Ground state of a quantum tree with five Dirichlet ends

The wires are AB, IK, BO of length 1; BC, CD, DE, DF, DG, IJ, JM, CO, HO of length 2; GH, GI, JL, MN, HO, MO of length 4. On each, the Hamiltonian is −d²/dx². At an end marked O, ψ = 0. At the vertices A to N, ψ is continuous and its outgoing slopes add up to zero. Bound the lowest level λ₁.

Bounds are rounded outwards (lower ones down, upper ones up), and the tabulated energies are rounded up. Gaps come from the printed bounds.

The total length is 45, and cutting AB, DE, DF, IK, JL or MN would isolate a part from O, so rearrangement onto an interval with one free end gives λ₁ ≥ π²/8100 ≥ 0.00121.

The torsion function w solves −w″ = 1. Its vertex values, named after the vertices, obey Σ(own − neighbour's)/ℓ = Σℓ/2, summed over a vertex's wires, of lengths ℓ:

2A − 2B = 1
−2A + 5B − C = 4
−B + 3C − D = 6
−C + 4D − E − F − G = 8
−D + E = 2
−D + F = 2
−2D + 4G − H − I = 20
−G + 4H = 20
−G + 7I − 2J − 4K = 14
−2I + 5J − L − 2M = 16
−2I + 2K = 1
−J + L = 8
−2J + 4M − N = 20
−M + N = 8

So (A, B, C, D, E, F, G, H, I, J, K, L, M, N) = (4275, 3986, 9068, 19750, 20906, 20906, 23496, 8764, 34160, 34868, 34449, 39492, 28640, 33264)/578.

wire | ℓ | w, with x from the first end | maximum | ∫w | ∫w²
AB | 1 | 4275/578 − x²/2 | 7.396 at A | 7.23 | 52.3
BC | 2 | 1993/289 + 3119x/578 − x²/2 | 15.69 at C | 23.25 | 283.2
CD | 2 | 4534/289 + 5919x/578 − x²/2 | 34.17 at D | 50.52 | 1333.3
DE | 2 | 9875/289 + 2x − x²/2 | 36.17 at E | 71.01 | 2521.6
DF | 2 | 9875/289 + 2x − x²/2 | 36.17 at F | 71.01 | 2521.6
DG | 2 | 9875/289 + 2451x/578 − x²/2 | 40.65 at G | 75.49 | 2856.2
GH | 4 | 11748/289 − 2527x/578 − x²/2 | 40.65 at G | 116.96 | 3637.9
GI | 4 | 11748/289 + 1911x/289 − x²/2 | 59.10 at I | 204.84 | 10604.2
IJ | 2 | 17080/289 + 466x/289 − x²/2 | 60.40 at x = 466/289 | 120.09 | 7211.4
IK | 1 | 17080/289 + x − x²/2 | 59.60 at K | 59.43 | 3532.4
JL | 4 | 17434/289 + 4x − x²/2 | 68.33 at L | 262.63 | 17267.0
JM | 2 | 17434/289 − 1268x/289 − x²/2 | 60.33 at J | 110.54 | 6129.2
MN | 4 | 14320/289 + 4x − x²/2 | 57.55 at N | 219.53 | 12071.6
BO | 1 | 1993/289 − 3697x/578 − x²/2 | 6.896 at B | 3.53 | 16.4
CO | 2 | 4534/289 − 1978x/289 − x²/2 | 15.69 at C | 16.36 | 174.8
HO | 2 | 4382/289 − 1902x/289 − x²/2 | 15.16 at H | 15.83 | 163.6
HO | 4 | 4382/289 − 1035x/578 − x²/2 | 15.16 at H | 35.66 | 395.9
MO | 4 | 14320/289 − 3002x/289 − x²/2 | 49.55 at M | 104.43 | 3546.4

For a positive function, the least value of −w″/w is a lower bound (Barta), so λ₁ ≥ 1/max w ≥ 0.01463. As a trial state, w gives λ₁ ≤ ∫w/∫w² ≈ 1568.3/74319, at most 0.02111.

A bound on λ₂ comes from the trace of the Green function. Between vertices it is the inverse R of the conductance matrix, and 289R has the lower triangle

A: 515
B: 226 226
C: 100 100 300
D: 74 74 222 592
E: 74 74 222 592 1170
F: 74 74 222 592 592 1170
G: 48 48 144 384 384 384 624
H: 12 12 36 96 96 96 156 328
I: 32 32 96 256 256 256 416 104 1048
J: 24 24 72 192 192 192 312 78 786 1023
K: 32 32 96 256 256 256 416 104 1048 786 1337
L: 24 24 72 192 192 192 312 78 786 1023 786 2179
M: 16 16 48 128 128 128 208 52 524 682 524 682 840
N: 16 16 48 128 128 128 208 52 524 682 524 682 840 1996

Setting ψ = 0 at all vertices lowers no level, and reduces Σ1/λₙ by T = Σℓ(Rᵤᵤ + Rᵤᵥ + Rᵥᵥ)/3 = (967 + 1252 + 2228 + 4708 + 4708 + 3200 + 4432 + 8352 + 5714 + 3433 + 16900 + 5090 + 14704 + 226 + 600 + 656 + 1312 + 3360)/867 = 81842/867. It leaves the lowest levels π²/16 and π²/16. So 1/λ₁ ≤ T + 16/π², or λ₁ ≥ 0.01041, and 1/λ₂ ≤ T + 32/π² − 1/0.02111, or λ₂ ≥ 0.0198. That fails to clear 0.02111.

Grounding one more vertex (ψ = 0 there) gives a lowest level of at most λ₂. The new torsion function peaks at 67.98 for A, 67.59 for B, 1614/25 for C, 2118/37 for D, 62.39 for E, 62.39 for F, 48 for G, 64.72 for H, 28 for I, 24.85 for J, 34.19 for K, 36.17 for L, 30.29 for M and 48.66 for N. With J grounded it has A = 4079/682, B = 1869/341, C = 3902/341, D = 7791/341, E = 8473/341, F = 8473/341, G = 7588/341, H = 3602/341, I = 4348/341, K = 9037/682, L = 8, M = 28/3, N = 52/3 and peaks at E and at F, so Barta gives λ₂ ≥ 0.0402.

With more digits, the energy of w is 1568.34/74319.1 ≈ 0.021103, and its variance is 45/74319.1 − 0.021103² ≈ 0.0001602. Temple's bound is 0.021103 − 0.0001602/(0.0402 − 0.021103), so λ₁ ≥ 0.01271, no better than Barta's 0.01463. Each further step solves −v″ = w and replaces w by v. The table gives its energy and variance, and Temple's bound both with λ₂ ≥ 0.0402 and with λ₂ ≥ 0.0583, which an exact count of levels proves.

step | upper | variance | lower, with 0.0402 | with 0.0583 | smaller gap/upper | time so far
1 | 0.021103 | 0.0001602 | 0.01271 | 0.01679 | 20% | <1 ms
2 | 0.02002 | 4.27×10⁻⁶ | 0.01980 | 0.01990 | 0.60% | 3 ms
3 | 0.019931 | 4.3×10⁻⁷ | 0.019909 | 0.019919 | 0.060% | 6 ms
4 | 0.01992121 | 4.85×10⁻⁸ | 0.0199188 | 0.0199199 | 0.0066% | 10 ms